Is the CCSD density matrix that of any state? HCS⁺ with S–C–H at 90°, (8e, 8o)

The model geometry is linear, with these bond lengths in Å: C–S 1.48; C–H 1.10. From there the angle S–C–H is set to 90°. H is the Coulomb Hamiltonian of 8 electrons in the 8 natural orbitals of a ¹A′ CASSCF/cc-pVDZ solution, with 7 inner orbitals (6 a′, 1 a″) kept full. This finite model is defined by its integrals in double precision, and its lower bounds say nothing about the continuum.

Orbitals (Cs labels; main atomic weights):
1 (a′): σ(C–S, C–H); S 3p 39%, C 2s 34%
2 (a′): σ(C–S, C–H); C 2p 52%, H 1s 23%
3 (a″): π(C–S); S 3p 63%, C 2p 35%
4 (a′): in-plane π(C–S); S 3p 40%, C 2p 33%
5 (a′): in-plane π*(C–S); S 3p 49%, C 2p 35%
6 (a″): π*(C–S); C 2p 63%, S 3p 35%
7 (a′): σ*(C–S, C–H); C 2p 39%, S 3p 26%, H 1s 18%
8 (a′): σ*(C–S, C–H); H 1s 37%, C 2s 25%, C 2p 19%

The determinant Φ with occupations |22220000⟩ lies at −435.5142 hartree. E is H's lowest singlet eigenvalue, in millihartree (mEh) from there, and −E will be called the correlation energy. Which positivity conditions do the CCSD moments break, and does that take the CCSD energy below E?

Energy bounds are rounded outwards (lower ones down, upper ones up), and the Hartree–Fock, MP2, CCSD and CCSD(T) energies towards E. The bounds' gaps, and the percentages that follow, come from the printed numbers.

⟨H⟩ is linear in the one- and two-electron density matrices (the moments), so its minimum under conditions that every state obeys is a lower bound, here certified in interval arithmetic. The minimizing moments are called the optimum. With annihilators a, occupations n = a†a and their total N, ⟨B†B⟩ ≥ 0 for any linear combination B of monomials aa (D), a†a† (Q) or a†a (G). For aaa (T1) or a†aa (T2), the three-electron terms cancel in ⟨B†B + BB†⟩ ≥ 0. The moments are spin-invariant, and obey the sum rules ⟨X(N − 8)⟩ = ⟨XS_z⟩ = 0 for X = 1 or a†a.

Full CI (924 ¹A′ functions) gives a state Ψ with the leading weights |22220000⟩ 0.880, |22202000⟩ 0.042, |22111100⟩ 0.023, |22020200⟩ 0.014, |21211010⟩ 0.0061, |21120110⟩ 0.0044. Ψ proves E ≤ −148.394 and is numerically exact, so a lower bound's gap to that is its own slack. MP2, CCSD (iterated from the CISD amplitudes) and CCSD(T) are floating-point values for the same H, on the restricted Hartree–Fock solution that Φ relaxes to. Its HOMO–LUMO gap is 0.52 hartree. In mEh from Φ, it lies at −4.683, MP2 at −131.379, CCSD at −143.996 and CCSD(T) at −146.795.

The CCSD moments are symmetrized matrix elements between its left (Λ) and right states. They obey the sum rules and give its energy, but since the two states differ, squares need not be positive. Like the optima, they are uncertified. In this selection, n with no arrow counts both spins, and S is an orbital's spin.
rounded mean of | Ψ | CCSD | DQG+T1+T2 | DQG
n₁ | 1.982 | 1.983 | 1.981 | 1.975
n₂ | 1.968 | 1.970 | 1.967 | 1.960
n₃ | 1.929 | 1.938 | 1.925 | 1.911
n₄ | 1.868 | 1.880 | 1.866 | 1.849
n₅ | 0.133 | 0.121 | 0.135 | 0.153
n₆ | 0.076 | 0.066 | 0.080 | 0.093
n₇ | 0.027 | 0.025 | 0.027 | 0.033
n₈ | 0.017 | 0.016 | 0.018 | 0.025
a†₅↑a†₅↓a₄↓a₄↑ | −0.204 | −0.197 | −0.205 | −0.217
a†₆↑a†₆↓a₃↓a₃↑ | −0.125 | −0.116 | −0.128 | −0.129
a†₇↑a†₇↓a₂↓a₂↑ | −0.053 | −0.052 | −0.053 | −0.066
S₃·S₆ | −0.015 | −0.014 | −0.015 | −0.016
S₄·S₅ | −0.014 | −0.013 | −0.013 | −0.013

An eigenvalue is the least value of a condition's mean square over B with coefficients of norm 1. For the CCSD moments:
condition | eigenvalue | its operator B
D | −0.00054 | 0.70 a₆↓a₆↑ − 0.66 a₅↓a₅↑ + 0.13 a₈↓a₅↑ − 0.13 a₈↑a₅↓ − 0.11 a₄↓a₄↑ + …
Q | −0.00059 | 0.86 a†₃↑a†₃↓ − 0.49 a†₄↑a†₄↓ + …
G | −0.00049 | 0.83 a†₃↑a₆↓ − 0.53 a†₄↑a₅↓ + …
T1 | above −10⁻⁵ | –
T2 | −0.0012 | 0.41 n₅↑a₄↑ + 0.36 n₅↓a₄↑ + 0.28 a†₆↑a₅↑a₃↑ − 0.26 a†₄↓a₅↓a₅↑ − 0.24 n₄↓a₄↑ + …

CCSD violates D, for example on orbitals 3 [π(C–S)], 4 [in-plane π(C–S)], 5 [in-plane π*(C–S)] and 6 [π*(C–S)]. Take B₁ = a₄↓a₃↑, B₂ = a₄↑a₃↓ and B₃ = a₆↓a₅↑.
rounded mean of | Ψ | CCSD
B₁†B₁ = n₃↑n₄↓ | 0.91241 | 0.91935
B₂†B₂ = n₃↓n₄↑ | 0.91241 | 0.91935
B₃†B₃ = n₅↑n₆↓ | 0.01425 | 0.01036
B₁†B₂ = a†₃↑a†₄↓a₄↑a₃↓ | −0.00935 | −0.00928
B₁†B₃ = a†₃↑a†₄↓a₆↓a₅↑ | −0.05316 | −0.05246
B₂†B₃ = a†₃↓a†₄↑a₆↓a₅↑ | 0.08820 | 0.08364
For B = 2B₁ − 3B₂ + 32B₃, the last column gives ⟨B†B⟩ = 4×0.91935 + 9×0.91935 + 1024×0.01036 + 12×0.00928 − 128×0.05246 − 192×0.08364 = −0.10221, against 2.82665 in Ψ.

CCSD violates Q, for example on orbitals 3 [π(C–S)], 4 [in-plane π(C–S)] and 6 [π*(C–S)]. Take B₁ = a†₆↑a†₆↓, B₂ = a†₄↑a†₄↓ and B₃ = a†₃↑a†₃↓.
rounded mean of | Ψ | CCSD
B₁†B₁ = (1−n₆↑)(1−n₆↓) = 1 − n₆↑ − n₆↓ + n₆↑n₆↓ | 0.94465 | 0.95060
B₂†B₂ = (1−n₄↑)(1−n₄↓) = 1 − n₄↑ − n₄↓ + n₄↑n₄↓ | 0.04897 | 0.04397
B₃†B₃ = (1−n₃↑)(1−n₃↓) = 1 − n₃↑ − n₃↓ + n₃↑n₃↓ | 0.01842 | 0.01452
B₁†B₂ = a₆↓a₆↑a†₄↑a†₄↓ = a†₄↑a†₄↓a₆↓a₆↑ | −0.04106 | −0.04085
B₁†B₃ = a₆↓a₆↑a†₃↑a†₃↓ = a†₃↑a†₃↓a₆↓a₆↑ | −0.12505 | −0.11626
B₂†B₃ = a₄↓a₄↑a†₃↑a†₃↓ = a†₃↑a†₃↓a₄↓a₄↑ | 0.00947 | 0.00996
For B = B₁ − B₂ + 8B₃, the last column gives ⟨B†B⟩ = 0.95060 + 0.04397 + 64×0.01452 + 2×0.04085 − 16×0.11626 − 16×0.00996 = −0.01397, against 0.10230 in Ψ.

CCSD violates G, for example on orbitals 3 [π(C–S)], 4 [in-plane π(C–S)], 5 [in-plane π*(C–S)] and 6 [π*(C–S)]. Take B₁ = a†₅↑a₃↓, B₂ = a†₆↑a₄↓ and B₃ = a†₃↑a₅↓.
rounded mean of | Ψ | CCSD
B₁†B₁ = n₃↓(1−n₅↑) = n₃↓ − n₃↓n₅↑ | 0.90968 | 0.91684
B₂†B₂ = n₄↓(1−n₆↑) = n₄↓ − n₄↓n₆↑ | 0.90923 | 0.91633
B₃†B₃ = (1−n₃↑)n₅↓ = n₅↓ − n₃↑n₅↓ | 0.01171 | 0.00797
B₁†B₂ = a†₃↓a₅↑a†₆↑a₄↓ = −a†₃↓a†₆↑a₅↑a₄↓ | 0.00523 | 0.00549
B₁†B₃ = a†₃↓a₅↑a†₃↑a₅↓ = −a†₃↑a†₃↓a₅↓a₅↑ | 0.02102 | 0.02305
B₂†B₃ = a†₄↓a₆↑a†₃↑a₅↓ = a†₃↑a†₄↓a₆↑a₅↓ | 0.08820 | 0.08364
For B = B₁ + 3B₂ − 31B₃, the last column gives ⟨B†B⟩ = 0.91684 + 9×0.91633 + 961×0.00797 + 6×0.00549 − 62×0.02305 − 186×0.08364 = −0.13022, against 2.66900 in Ψ.

The lower bounds L are:
conditions | L | gap over −E | seconds
DQ | −975.902 | 558% | 0.4
DQG | −170.430 | 15% | 0.5
DQG+T1 | −156.818 | 5.7% | 1.0
DQG+T1+T2 | −149.643 | 0.84% | 7.5
Each comes with an identity ⟨H⟩ − L = a sum of squares, which holds for any moments that obey the sum rules. Split by condition, the certificates found give, in mEh:
certificate | moments | D | Q | G | T1 | T2 | rounding | ⟨H⟩ − L
DQ | Ψ | 404.621 | 422.887 | – | – | – | 0.000 | 827.508
DQ | CCSD | 406.892 | 425.014 | – | – | – | 0.000 | 831.906
DQG | Ψ | 2.821 | 2.557 | 16.657 | – | – | 0.001 | 22.036
DQG | CCSD | 2.747 | 2.537 | 21.150 | – | – | 0.000 | 26.434
DQG+T1 | Ψ | 0.232 | 0.435 | 3.189 | 4.567 | – | 0.001 | 8.424
DQG+T1 | CCSD | 0.233 | 0.277 | 7.640 | 4.673 | – | −0.001 | 12.822
DQG+T1+T2 | Ψ | 0.007 | 0.019 | 0.381 | 0.011 | 0.829 | 0.002 | 1.249
DQG+T1+T2 | CCSD | 0.033 | 0.043 | 2.371 | 0.019 | 3.181 | 0.000 | 5.647

CCSD is at least 4.398 mEh above E (about 3.0% of −E), although no state has its moments. CCSD(T) is at least 1.599 mEh above E (about 1.1% of −E). MP2 is at least 17.015 mEh above E (about 11% of −E).